From DQG towards DQG+T1+T2, one inequality at a time: diboron dioxide (OBBO), (8e, 8o)

The model geometry is linear, with these bond lengths in Å: B1–O1, B2–O2 1.20; B1–B2 1.65. H is the Coulomb Hamiltonian of 8 electrons in the 8 natural orbitals of a ¹Ag CASSCF/STO-3G solution, with 9 inner orbitals (5 ag, 4 b₁u) kept full. This finite model is defined by its integrals in double precision, and its lower bounds say nothing about the continuum.

Orbitals (D2h labels; main atomic weights):
1 (b₂u), 2 (b₃u): π(B–O, B–B); O 2p 65%, B 2p 35%
3 (b₂g), 4 (b₃g): π(B–O); O 2p 78%, B 2p 22%
5 (b₂u), 6 (b₃u): mixed π; B 2p 65%, O 2p 35%
7 (b₂g), 8 (b₃g): π*(B–O, B–B); B 2p 78%, O 2p 22%

The determinant Φ with occupations |22220000⟩ lies at −196.5230 hartree. E is H's lowest singlet eigenvalue, in millihartree (mEh) from there, and −E will be called the correlation energy. Starting from the DQG lower bound, how much does each short violated inequality of type T1 or T2 buy?

Energy bounds are rounded outwards (lower ones down, upper ones up). The gaps and percentages that follow come from the printed numbers.

⟨H⟩ is linear in the one- and two-electron density matrices (the moments), so its minimum under conditions that every state obeys is a lower bound, here certified in interval arithmetic. The minimizing moments are called the optimum. With annihilators a, occupations n = a†a and their total N, ⟨B†B⟩ ≥ 0 for any linear combination B of monomials aa (D), a†a† (Q) or a†a (G). For aaa (T1) or a†aa (T2), the three-electron terms cancel in ⟨B†B + BB†⟩ ≥ 0. The moments are spin-invariant, and obey the sum rules ⟨X(N − 8)⟩ = ⟨XS_z⟩ = 0 for X = 1 or a†a.

Full CI (468 ¹Ag functions) gives a state Ψ with the leading weights |22220000⟩ 0.875, |21120110⟩ 0.014, |12211001⟩ 0.014, |22111100⟩ 0.012, |11221100⟩ 0.0090, |22202000⟩ 0.0072 and occupations 1.938, 1.938, 1.930, 1.930, 0.085, 0.085, 0.047, 0.047. Ψ proves E ≤ −166.299 and is numerically exact, so a lower bound's gap to that is its own slack. DQG gives E ≥ −175.01, a gap of 5.2% of the correlation energy, and DQG+T1+T2 gives E ≥ −167.988 (1.0%, in 3.8 s). Each step below finds a few monomials that expose a violation in the last optimum, imposes the condition on all their combinations (a small block of its matrix), and minimizes again. Progress is given as a share of the way from DQG to DQG+T1+T2. Moments are uncertified, and those of the DQG optimum include the occupations 1.929, 1.929, 1.918, 1.918, 0.102, 0.102, 0.050, 0.050.

Step 1. The optimum violates T1 on orbitals 2 [π(B–O, B–B)], 6 [mixed π] and 7 [π*(B–O, B–B)]. For B = a₇↑a₆↑a₂↑ (braces are anticommutators), {B†, B} = n₂↑n₆↑n₇↑ + (1−n₂↑)(1−n₆↑)(1−n₇↑) = 1 − n₂↑ − n₆↑ − n₇↑ + n₂↑n₆↑ + n₂↑n₇↑ + n₆↑n₇↑ has the mean 0.001 in Ψ, but −0.003 in that optimum. Then E ≥ −174.96, up by 0.05, and 0.7% of the way.

Step 2. The optimum violates T1 on orbitals 1 [π(B–O, B–B)], 5 [mixed π] and 8 [π*(B–O, B–B)]. For B = a₈↑a₅↑a₁↑, {B†, B} = n₁↑n₅↑n₈↑ + (1−n₁↑)(1−n₅↑)(1−n₈↑) = 1 − n₁↑ − n₅↑ − n₈↑ + n₁↑n₅↑ + n₁↑n₈↑ + n₅↑n₈↑ has the mean 0.001 in Ψ, but −0.002 in that optimum. Then E ≥ −174.92, up by 0.04, and 1.3% of the way.

Step 3. The optimum violates T2 on orbitals 1, 2 [π(B–O, B–B)], 4 [π(B–O)], 5, 6 [mixed π] and 7, 8 [π*(B–O, B–B)]. Take B₁ = a†₂↓a₄↑a₁↑, B₂ = a†₆↓a₅↑a₄↑ and B₃ = a†₇↓a₈↑a₄↑.
rounded mean of | Ψ | after step 2
{B₁†, B₁} = n₁↑(1−n₂↓)n₄↑ + (1−n₁↑)n₂↓(1−n₄↑) = n₂↓ − n₁↑n₂↓ + n₁↑n₄↑ − n₂↓n₄↑ | 0.0212 | 0.0122
{B₂†, B₂} = n₄↑n₅↑(1−n₆↓) + (1−n₄↑)(1−n₅↑)n₆↓ | 0.0189 | 0.0114
{B₃†, B₃} = n₄↑(1−n₇↓)n₈↑ + (1−n₄↑)n₇↓(1−n₈↑) | 0.0111 | 0.0050
{B₁†, B₂} = −[n₄↑ + (1−n₄↑)]a†₁↑a†₆↓a₅↑a₂↓ = −a†₁↑a†₆↓a₅↑a₂↓ | −0.0120 | −0.0131
{B₁†, B₃} = −[n₄↑ + (1−n₄↑)]a†₁↑a†₇↓a₈↑a₂↓ = −a†₁↑a†₇↓a₈↑a₂↓ | 0.0051 | 0.0062
{B₂†, B₃} = [n₄↑ + (1−n₄↑)]a†₅↑a†₇↓a₈↑a₆↓ = a†₅↑a†₇↓a₈↑a₆↓ | 0.0042 | 0.0021
For B = B₁ + B₂ − B₃, the last column gives ⟨B†B + BB†⟩ = 0.0122 + 0.0114 + 0.0050 − 2×0.0131 − 2×0.0062 − 2×0.0021 = −0.0142, against 0.0086 in Ψ. Then E ≥ −174.77, up by 0.15, and 3.4% of the way.

Step 4. The optimum violates T1 on orbitals 1, 2 [π(B–O, B–B)], 3 [π(B–O)], 6 [mixed π] and 7 [π*(B–O, B–B)]. Take B₁ = a₆↑a₃↑a₁↑ and B₂ = a₇↑a₂↑a₁↑.
rounded mean of | Ψ | after step 3
{B₁†, B₁} = n₁↑n₃↑n₆↑ + (1−n₁↑)(1−n₃↑)(1−n₆↑) = 1 − n₁↑ − n₃↑ − n₆↑ + n₁↑n₃↑ + n₁↑n₆↑ + n₃↑n₆↑ | 0.0193 | 0.0226
{B₂†, B₂} = n₁↑n₂↑n₇↑ + (1−n₁↑)(1−n₂↑)(1−n₇↑) | 0.0132 | 0.0086
{B₁†, B₂} = [n₁↑ + (1−n₁↑)]a†₃↑a†₆↑a₇↑a₂↑ = a†₃↑a†₆↑a₇↑a₂↑ | −0.0153 | −0.0156
In the last column the cross term's size exceeds the Cauchy–Schwarz limit √(0.0226×0.0086) = 0.0139. For B = B₁ + 2B₂, ⟨B†B + BB†⟩ = 0.0226 + 4×0.0086 − 4×0.0156 = −0.0054, against 0.0109 in Ψ. Then E ≥ −174.75, up by 0.02, and 3.7% of the way.

Step 5. The optimum violates T1 on orbitals 1, 2 [π(B–O, B–B)], 5, 6 [mixed π] and 7, 8 [π*(B–O, B–B)]. Take B₁ = a₈↑a₅↑a₂↑, B₂ = a₈↑a₆↑a₁↑ and B₃ = a₇↑a₅↑a₁↑.
rounded mean of | Ψ | after step 4
{B₁†, B₁} = n₂↑n₅↑n₈↑ + (1−n₂↑)(1−n₅↑)(1−n₈↑) = 1 − n₂↑ − n₅↑ − n₈↑ + n₂↑n₅↑ + n₂↑n₈↑ + n₅↑n₈↑ | 0.0244 | 0.0252
{B₂†, B₂} = n₁↑n₆↑n₈↑ + (1−n₁↑)(1−n₆↑)(1−n₈↑) | 0.0190 | 0.0182
{B₃†, B₃} = n₁↑n₅↑n₇↑ + (1−n₁↑)(1−n₅↑)(1−n₇↑) | 0.0108 | 0.0092
{B₁†, B₂} = [n₈↑ + (1−n₈↑)]a†₂↑a†₅↑a₆↑a₁↑ = a†₂↑a†₅↑a₆↑a₁↑ | 0.0155 | 0.0197
{B₁†, B₃} = [n₅↑ + (1−n₅↑)]a†₂↑a†₈↑a₇↑a₁↑ = a†₂↑a†₈↑a₇↑a₁↑ | −0.0074 | −0.0089
{B₂†, B₃} = [n₁↑ + (1−n₁↑)]a†₆↑a†₈↑a₇↑a₅↑ = a†₆↑a†₈↑a₇↑a₅↑ | 0.0023 | 0.0011
For B = B₁ − B₂ + B₃, the last column gives ⟨B†B + BB†⟩ = 0.0252 + 0.0182 + 0.0092 − 2×0.0197 − 2×0.0089 − 2×0.0011 = −0.0068, against 0.0038 in Ψ. Then E ≥ −174.60, up by 0.15, and 5.8% of the way.

Step 6. The optimum violates T1 on orbitals 3 [π(B–O)], 6 [mixed π] and 7 [π*(B–O, B–B)]. For B = a₇↑a₆↑a₃↑, {B†, B} = n₃↑n₆↑n₇↑ + (1−n₃↑)(1−n₆↑)(1−n₇↑) = 1 − n₃↑ − n₆↑ − n₇↑ + n₃↑n₆↑ + n₃↑n₇↑ + n₆↑n₇↑ has the mean 0.0008 in Ψ, but −0.0012 in that optimum. Then E ≥ −174.58, up by 0.02, and 6.1% of the way.

Step 7. The optimum violates T1 on orbitals 3, 4 [π(B–O)], 5, 6 [mixed π] and 7, 8 [π*(B–O, B–B)]. Take B₁ = a₈↑a₅↑a₃↑, B₂ = a₈↑a₆↑a₄↑ and B₃ = a₇↑a₅↑a₄↑.
rounded mean of | Ψ | after step 6
{B₁†, B₁} = n₃↑n₅↑n₈↑ + (1−n₃↑)(1−n₅↑)(1−n₈↑) = 1 − n₃↑ − n₅↑ − n₈↑ + n₃↑n₅↑ + n₃↑n₈↑ + n₅↑n₈↑ | 0.0271 | 0.0290
{B₂†, B₂} = n₄↑n₆↑n₈↑ + (1−n₄↑)(1−n₆↑)(1−n₈↑) | 0.0189 | 0.0181
{B₃†, B₃} = n₄↑n₅↑n₇↑ + (1−n₄↑)(1−n₅↑)(1−n₇↑) | 0.0134 | 0.0111
{B₁†, B₂} = [n₈↑ + (1−n₈↑)]a†₃↑a†₅↑a₆↑a₄↑ = a†₃↑a†₅↑a₆↑a₄↑ | 0.0154 | 0.0193
{B₁†, B₃} = [n₅↑ + (1−n₅↑)]a†₃↑a†₈↑a₇↑a₄↑ = a†₃↑a†₈↑a₇↑a₄↑ | −0.0102 | −0.0119
{B₂†, B₃} = [n₄↑ + (1−n₄↑)]a†₆↑a†₈↑a₇↑a₅↑ = a†₆↑a†₈↑a₇↑a₅↑ | 0.0023 | 0.0008
For B = B₁ − B₂ + B₃, the last column gives ⟨B†B + BB†⟩ = 0.0290 + 0.0181 + 0.0111 − 2×0.0193 − 2×0.0119 − 2×0.0008 = −0.0058, against 0.0036 in Ψ. Then E ≥ −174.52, up by 0.06, and 7.0% of the way.

Step 8. The optimum violates T1 on orbitals 4 [π(B–O)], 5 [mixed π] and 8 [π*(B–O, B–B)]. For B = a₈↑a₅↑a₄↑, {B†, B} = n₄↑n₅↑n₈↑ + (1−n₄↑)(1−n₅↑)(1−n₈↑) = 1 − n₄↑ − n₅↑ − n₈↑ + n₄↑n₅↑ + n₄↑n₈↑ + n₅↑n₈↑ has the mean 0.0008 in Ψ, but −0.0007 in that optimum. Then E ≥ −174.52, with no visible gain.

Some later steps, taken in the same way:
step | type | the block's lowest eigenvalue | E ≥ | of the way | gap over −E
10 | T2 | −0.0016 | −174.51 | 7.1% | 4.9%
15 | T2 | −0.0012 | −174.39 | 8.8% | 4.9%
20 | T1 | −0.00034 | −174.37 | 9.1% | 4.9%
30 | T2 | −0.00035 | −174.32 | 9.8% | 4.8%
40 | T1 | −0.00015 | −174.28 | 10% | 4.8%

At step 10, withdrawing the block of step 1, 2, 3, 4, 5, 6, 7 or 8 would cost 0.09, 0.03, under 0.01, under 0.01, 0.12, 0.03, 0.05 or under 0.01 mEh. After step 40, the whole matrices still have an eigenvalue of −0.0058 in T1 and −0.0068 in T2.